A spin glass with unequal bonds on the square-octagon lattice, repeating every 24 sites

The infinite square-octagon lattice consists of the integer points (x, y) with exactly one coordinate divisible by 3, with metric R² = x² + y². Spins σ = ±1 have H = −Σ J σσ′, with bonds on the pairs at R² = 1 and those at 2. The couplings have periods (9,0) and (0,6). A cell's sites are a (1,0), b (2,0), c (4,0), d (5,0), e (7,0), f (8,0), g (0,1), h (3,1), i (6,1), j (0,2), k (3,2), l (6,2), m (1,3), n (2,3), o (4,3), p (5,3), q (7,3), r (8,3), s (0,4), t (3,4), u (6,4), v (0,5), w (3,5), x (6,5). Two letters name a bond, which may cross into the next cell. Unless listed, J = 1.

Sample 1: J = −1 on ab; J = 2 on ag, dx, ei, jr, lp, op; J = −3 on di; J = 3 on av, bh, cd, cw, ef, ms, pu, sv, ux.
Sample 2: J = −1 on bw, cw, di; J = −2 on jr, kn, qu; J = 2 on ei, fg, ko, pu, qr; J = −3 on ag, ms; J = 3 on ch, ef, fv, hk, mn.
Sample 3: J = −1 on fg, fv, gj, hk, lq; J = −2 on ex; J = 2 on ag, cd, di, jr, pu, rs, sv; J = −3 on bw; J = 3 on ei, kn, qr, ux.
Sample 4: J = −1 on jr, mn, qu; J = −2 on rs, sv; J = 2 on ab, bh, dx, ei, gj, ms, op, qr; J = −3 on ch; J = 3 on ag, il, kn, lp, lq, ot, pu, tw, ux.

Bound each sample's ground-state energy per cell, E₀, over all configurations of the infinite lattice.

Per cell, E = −S + 2W, where S is the sum of the strengths |J|, and W is that sum over the broken (positive) terms. A loop with a negative product of J is frustrated: it must break a bond. If such loops are weighted so that those through each term add to at most its strength, their total weight is at most W. Those tried here repeat no letter, and loops must close in the infinite lattice.

Sample 1 has S = 62. Its shortest candidate has 4 terms (diex), and the best weights give W ≥ 1. Breaking ex in every cell would pay for it, but gives abwtnmsv no break. Allowing up to 8, 10 terms (4, 18 candidates) gives 3, 4.
The certificate puts weight 1 on diex, abwtnmsv, cdilpokh, diefvsrqux. So E₀ ≥ −62 + 2·4 = −54.
Setting σ = +1 on the whole cell breaks ab, di, so W = 4 and E₀ = −54. The shortest loops proved 25% of W. A ground state can break terms with spare strength only at zero density, and here these are ag, av, bh, cd, cw, ef, fg, gj, jm, jr, kn, lp, lq, ms, op, ot, pu, sv, ux.

Sample 2 has S = 58. Its shortest candidates have 4 terms (agfv, diex, knto, lpuq), and the best weights give W ≥ 4. Breaking av, di, lp, nt in every cell would pay for these, but gives cdxupotw no break. Allowing up to 8, 10 terms (8, 16 candidates) gives 9/2, 5.
The certificate puts weight 1 on agfv; 1/2 on diex, knto, lpuq, cdxupotw, cdilpokh, efvsrqux, efgjrqli, abwtnmsvfg. So E₀ ≥ −58 + 2·5 = −48.
Setting σ = +1 only on e, f, g, i, j, l, m, n, p, u, x, and reversing all spins with each step of (0,6), breaks av, ex, lq, nt, op, so W = 5 and E₀ = −48. The shortest loops proved 80% of W. Strength is spare on ab, ag, bh, bw, ch, cw, ef, ei, fv, gj, hk, jm, jr, kn, ko, mn, ms, pu, qr, qu, rs.

Sample 3 has S = 54. Its shortest candidates have 4 terms (bhcw, diex, lpuq), and the best weights give W ≥ 3. Breaking bh, dx, lp in every cell would pay for these, but gives abwtnmsv no break. Allowing up to 8 terms (6 candidates) gives 4.
The certificate puts weight 1 on bhcw, diex, lpuq, abwtnmsv. So E₀ ≥ −54 + 2·4 = −46.
Setting σ = −1 only on a, b, g, h, w, and reversing all spins with each step of (0,6), breaks ch, dx, lq, tw, so W = 4 and E₀ = −46. The shortest loops proved 75% of W. Strength is spare on ag, bw, cd, di, ef, ei, ex, fg, fv, gj, hk, il, jm, jr, kn, ko, op, ot, pu, qr, rs, sv, ux.

Sample 4 has S = 66. Its shortest candidates have 4 terms (bhcw, lpuq), and the best weights give W ≥ 2. Breaking bw, qu in every cell would pay for these, but gives abhknmjg no break. Allowing up to 8, 10, 20 terms (6, 20, 296 candidates) gives 4, 9/2, 9/2.
The certificate puts weight 1 on lpuq, efgjrqli; 1/2 on bhcw, abhknmjg, cdilpokh, abhcwtnmsv, bhcdxupotw. So E₀ ≥ −66 + 2·(9/2) = −57.
Setting σ = +1 only on c, j, m, s breaks cd, cw, gj, qu, so W = 5 and E₀ ≤ −56. The bounds differ by 10% of the cost 2W, because gj, of strength 2, carries only weight 3/2. Other loops, and larger cells of spins (except copies of one cell with alternating signs), were not tried.

All this took 0.3 s.